Six s and d bosons between the U(5), O(6) and SU(3) limits: the lowest L = 6 level

In the interacting boson model of a nucleus, six bosons occupy one s and five d states. With n_d the number of d bosons, d̃_m = (−1)^m d_(−m) and T_k = [d† × d̃] coupled to rank k,
H = 30 n_d − Q·Q + 5 T₄·T₄, Q = d†s + s†d̃ − 0.2 (√7/2) T₂,
in units of the quadrupole strength. Bound E, the lowest energy with angular momentum L = 6.

Bounds are rounded outwards (lower ones down, upper ones up). Gaps come from the printed numbers.

Q = 0.8 Q′ + 0.2 Q″ mixes generators of O(6) and SU(3), so Q·Q = 0.8 Q′·Q′ + 0.2 Q″·Q″ − 0.28 T₂·T₂. In the labels σ of O(6) and τ of O(5), Q′·Q′ = σ(σ + 4) − τ(τ + 3), while Q″·Q″ = C/2 − 3L(L + 1)/8 with the SU(3) Casimir C = λ² + μ² + λμ + 3λ + 3μ, and T₂·T₂ = [4n_d(n_d + 5) − 4τ(τ + 3) + L(L + 1)]/14. Also T₄·T₄ = 18n_d(n_d + 5)/35 − [3τ(τ + 3) + L(L + 1)]/14. So at L = 6, H = f − 0.8 σ(σ + 4) − 0.1 C, with f = (1514/35) n_d + (464/175) n_d² − (123/350) τ(τ + 3) − 11.01, and E is at least the sum of the parts' minima. This L allows τ = 3, 4, 5, 6 with n_d = τ, τ + 2, …, and f is least at n_d = 3, τ = 3. With σ ≤ 6 and C ≤ 12·15 (at λ = 12, μ = 0), E ≥ 95409/700 − 48 − 18 ≥ 70.29. The first two parts both conserve τ, and together are tridiagonal in n_d, since σ(σ + 4) = 6·10 − P†P with P = d̃·d̃ − s². At τ = 3 the diagonal is (65169/700, 32877/140) and the off-diagonal −0.8·(√132), with no eigenvalue below 92.50. Next, τ = 4 has none below 147.99, τ = 5 none below 209.50 and τ = 6 none below 277.00. So E ≥ 92.50 − 18 ≥ 74.50.

H is also a sum over 15 pairs, once one-body terms are shared among 5 partners. On the pair states (s², d²) of spin 0, (sd, d²) of spin 2 and d² of spin 4, the pair Hamiltonian, rounded so that its lowest eigenvalues can only fall, is [−2, −4.4722; −4.4722, 33.032], [4.586, 0.7484; 0.7484, 20.3448] and 15.2748, with lowest eigenvalues ≥ −2.562, 4.5505 and 15.2748. So E ≥ 15·(−2.562) ≥ −38.43. Fixing ⟨L·L⟩ = 42 gives 35.52. Subtracting the best squares of one-body operators first gains next to nothing, and gives 35.52.

The lowest L = 6 states of the three symmetry limits, and diagonalization (17 states), give upper bounds. The relaxations' moments are uncertified.
source | bound on E | ⟨n_d⟩ | ⟨n_d²⟩ | ⟨Q·Q⟩ | ⟨T₄·T₄⟩
U(5) vibrator | ≤ 81.10 | 3.00 | 9.00 | 36.33 | 5.49
O(6) γ-soft rotor | ≤ 102.18 | 3.43 | 12.43 | 42.44 | 8.35
SU(3) rotor | ≤ 152.22 | 4.27 | 19.18 | 40.26 | 12.86
diagonalization | ≤ 79.97 | 3.02 | 9.13 | 38.48 | 5.59
with squares (40 ms) | ≥ 35.52 | 1.68 | 10.07 | 31.94 | 3.43
pairs and L·L (20 ms) | ≥ 35.52 | 1.68 | 10.07 | 31.94 | 3.43
So 74.50 ≤ E ≤ 79.97, with the lower bound from the tridiagonal matrices. Relative to the quadrupole energy 38.48, the gaps are 25% for the separate Casimirs, 14% for the tridiagonal bound, 116% for pairs with ⟨L·L⟩ fixed and 116% with squares. Those last two fix only the mean of L·L, and mixing 7/26 of the true L = 12 level into the L = 0 one meets that at the energy (7/26)·229.12 + (19/26)·(−33.35) ≈ 37.32, which no positivity condition could exclude.

Two lower bounds and the upper bound, for even L up to 8:
L | tridiagonal | with squares | E ≤
0 | −44.10 | −33.38 | −33.35
2 | −8.72 | −24.22 | 0.25
4 | 30.86 | −1.82 | 38.08
6 | 74.50 | 35.52 | 79.97
8 | 122.12 | 86.47 | 125.82
E(2) − E(0) lies between 24.63 and 33.63, and the ratio [E(4) − E(0)]/[E(2) − E(0)] between 1.91 and 2.91, which excludes a rigid rotor's 10/3.